Delsarte–Yudin and Cohn–Woo three-point bounds for 27 axes on ℝP⁷ with the logarithmic repulsion −ln r

N = 27 undirected axes in ℝ⁸ act as classical particles. Two at an angle θ have the distance r = sin θ. The energy E sums −ln r over all 351 pairs, and E₀ is its minimum.

Bounds are rounded outwards (lower ones down, upper ones up). The percentages that pairs and triples leave or close come from the printed bounds.

With t = cos²θ, a pair has f(t) = −½ ln(1 − t). The zonal polynomials of ℝP⁷ are P₁ = (8t − 1)/7, P₂ = (40t² − 20t + 1)/21, P₃ = (896t³ − 840t² + 180t − 5)/231, P₄ = (3840t⁴ − 5376t³ + 2240t² − 280t + 5)/429, … By the addition theorem, each structure factor S_k = 1 + (2/27) Σ_pairs P_k(t) is a sum of squares. For h = Σ c_k P_k,
E = 364.5 c₀ − 13.5 h(1) + Σ_pairs (f − h) + 13.5 Σ_(k≥1) c_k S_k,
so E₀ ≥ 364.5 c₀ − 13.5 h(1) if h ≤ f and c₁, c₂, … ≥ 0.

Where should h touch f? The uniform moments are ⟨t^j⟩ = 1/8, 3/80, … If S₁ to S_m vanished, a particle's 26 partners would have Σ t^j = 27⟨t^j⟩ − 1 = 19/8, 1/80, … up to j = m. Rule m, the Gauss or Radau quadrature for these sums, puts w partners at each root t of a polynomial. As f's derivatives are nonnegative, its Hermite interpolant there is an h ≤ f. Each has c_k ≥ 0, and proves E₀ ≥ 13.5 Σ w f. The last column is the rule's own 1 + Σ w P_(m+1)(t), which no real configuration can make negative. All entries are calculated from the unrounded t and w.
m | polynomial | t (w) | f(t) | lower bound | S_(m+1)
1 | 208t − 19 | 0.091 (26) | 0.04790 | 16.811 | 0.39
At m = 2 the rule needs w = −425 at t = 0. Rule 1 has S₃ = 1.6, S₄ = 0.65, S₅ = 1.1, S₆ = 0.98, S₇ = 0.96, and nothing negative up to k = 12, so by duality those degrees add nothing.

The tangent at t = 0.1 is, to 5 decimals,
h = 0.05268 + 0.55556(t − 0.1)
= −0.00288 + 0.55556t
= 0.06657 + 0.48611 P₁.
Here f − h = (t − 0.1)² f⁽²⁾(ξ)/2 ≥ 0, h(1) = 0.55268 and E₀ ≥ 16.80.

Rule 1 needs equiangular axes with Σ_z (x·z)(z·y) = (27/8) x·y. Among the 25 triangles on a pair, positive minus negative products of cosines would number (11/8)/√t = 4.5494, so 14.7747 would be positive, which isn't an integer. About one particle, each of its partners would see others at azimuthal cosines 0.232 (×14.775), −0.433 (×10.225), so (from the unrounded values) their structure factors on S⁶ would start 0, 0, 0.53, 0.34, 1.73, 1.53.

For three distinct particles x, y, z let u = x·y, v = x·z, p = y·z − uv and q = (1 − u²)(1 − v²). The zonal polynomials of the azimuths about x become Q₀ = 1, Q₁ = p, Q₂ = (7p² − q)/6, Q₃ = (3p³ − pq)/2, Q₄ = (33p⁴ − 18p²q + q²)/16, Q₅ = (143p⁵ − 110p³q + 15pq²)/48, … Averaged over triples, for i, j of the parity of k, M_k[i, j] = 25⟨u^i v^j Q_k⟩ + ⟨u^(i+j) (1 − u²)^k⟩ is positive semidefinite, by the same addition theorem, and the Gram determinant requires q ≥ p². A semidefinite program adds this up to total degree D, and interval arithmetic verifies its bound (D = 20 lost precision and is left out).
D | moments | nearest shells t (w) with w > 0.06, uncertified | lower bound | seconds
8 | 14 | 0.09 (26) | no gain | 0.3
12 | 33 | 0.09 (26) | no gain | 0.6
16 | 63 | 0.09 (26) | no gain | 1.5

The best of 1000 numerical descents has, numerically, 7 kinds of site, with t from 0.014 to 0.187. Its verified energy gives 16.811 ≤ E₀ ≤ 16.947. Random positions average 26.845, so the correlation energy (the amount that the upper bound saves) is 9.898. Pairs alone leave 1.4% of the correlation energy. Triples close 0% of that at D = 8, 0% at D = 12 and 0% at D = 16, leaving 1.4%.